Sturm sequences for a spin-1 condensate of ten atoms

Three boson modes hold 10 atoms with n₊ = n₋, and H = Un₀n₊ + δn₊ + g(a₊†a₋†a₀² + h.c.). Enclose the two lowest levels E₀ and E₁ for
  (a) U = 2, δ = 1, g = 1
  (b) U = −1, δ = −1, g = 3
  (c) U = 3, δ = 8, g = 1
  (d) U = 1, δ = 1, g = 1

Bounds are rounded outwards (lower ones down, upper ones up), and square roots are rounded up. Percentages come from the rounded numbers as printed, and are rounded up.

(a) In the states with n₊ = k, for k = 0 to 5, H is tridiagonal, and the squared element from k to k + 1 is cₖ = g²(k + 1)²(10 − 2k)(9 − 2k). The diagonal is d = (0, 17, 26, 27, 20, 5), and c = (90, 224, 270, 192, 50). With √c ≤ (9.5, 15, 16.5, 13.9, 7.1), Gershgorin gives E₀ ≥ −9.5. Gaussian elimination writes H − E as a sum of squares, weighted by the pivots q₀ = d₀ − E and qₖ₊₁ = dₖ₊₁ − E − cₖ/qₖ. By Sylvester's law of inertia, as many are negative as there are levels below E. They are exact fractions, shown rounded:
E | pivots (rounded) | levels below E
−6.7 | 6.70, 10.27, 10.88, 8.89, 5.10, 1.90 | 0
−6.6 | 6.60, 9.96, 10.12, 6.92, −1.16, 54.57 | 1
−0.4 | 0.40, −207.60, 27.48, 17.57, 9.47, 0.12 | 1
−0.3 | 0.30, −282.70, 27.09, 17.33, 9.22, −0.12 | 2
So −6.7 < E₀ < −6.6 and −0.4 < E₁ < −0.3. E₁ − E₀ is 6.3 to within 1.6%.

(b) The diagonal is d = (0, −9, −14, −15, −12, −5), and c = (810, 2016, 2430, 1728, 450). With √c ≤ (28.5, 44.9, 49.3, 41.6, 21.3), Gershgorin gives E₀ ≥ −108.2.
E | pivots (rounded) | levels below E
−90 | 90.00, 72.00, 48.00, 24.38, 7.11, 21.69 | 0
−89 | 89.00, 70.90, 46.57, 21.82, −2.21, 287.49 | 1
−48 | 48.00, 22.13, −57.12, 75.54, 13.13, 8.72 | 1
−47 | 47.00, 20.77, −64.08, 69.92, 10.29, −1.75 | 2
So −90 < E₀ < −89 and −48 < E₁ < −47. E₁ − E₀ is 42 to within 2.4%.

(c) The diagonal is d = (0, 32, 52, 60, 56, 40), and c = (90, 224, 270, 192, 50). With √c ≤ (9.5, 15, 16.5, 13.9, 7.1), Gershgorin gives E₀ ≥ −9.5.
E | pivots (rounded) | levels below E
−3 | 3.00, 5.00, 10.20, 36.53, 53.74, 42.07 | 0
−2 | 2.00, −11.00, 74.36, 58.37, 54.71, 41.09 | 1
23 | −23.00, 12.91, 11.65, 13.83, 19.12, 14.38 | 1
24 | −24.00, 11.75, 8.94, 5.79, −1.19, 58.19 | 2
So −3 < E₀ < −2 and 23 < E₁ < 24. E₁ − E₀ is 26 to within 3.9%.

(d) The diagonal is d = (0, 9, 14, 15, 12, 5), and c = (90, 224, 270, 192, 50). With √c ≤ (9.5, 15, 16.5, 13.9, 7.1), Gershgorin gives E₀ ≥ −17.5.
E | pivots (rounded) | levels below E
−13.6 | 13.60, 15.98, 13.58, 8.72, 3.59, 4.68 | 0
−13.5 | 13.50, 15.83, 13.35, 8.28, 2.31, −3.15 | 1
−5 | 5.00, −4.00, 75.00, 16.40, 5.29, 0.55 | 1
−4.9 | 4.90, −4.47, 69.04, 15.99, 4.89, −0.32 | 2
So −13.6 < E₀ < −13.5 and −5 < E₁ < −4.9. E₁ − E₀ is 8.6 to within 1.2%.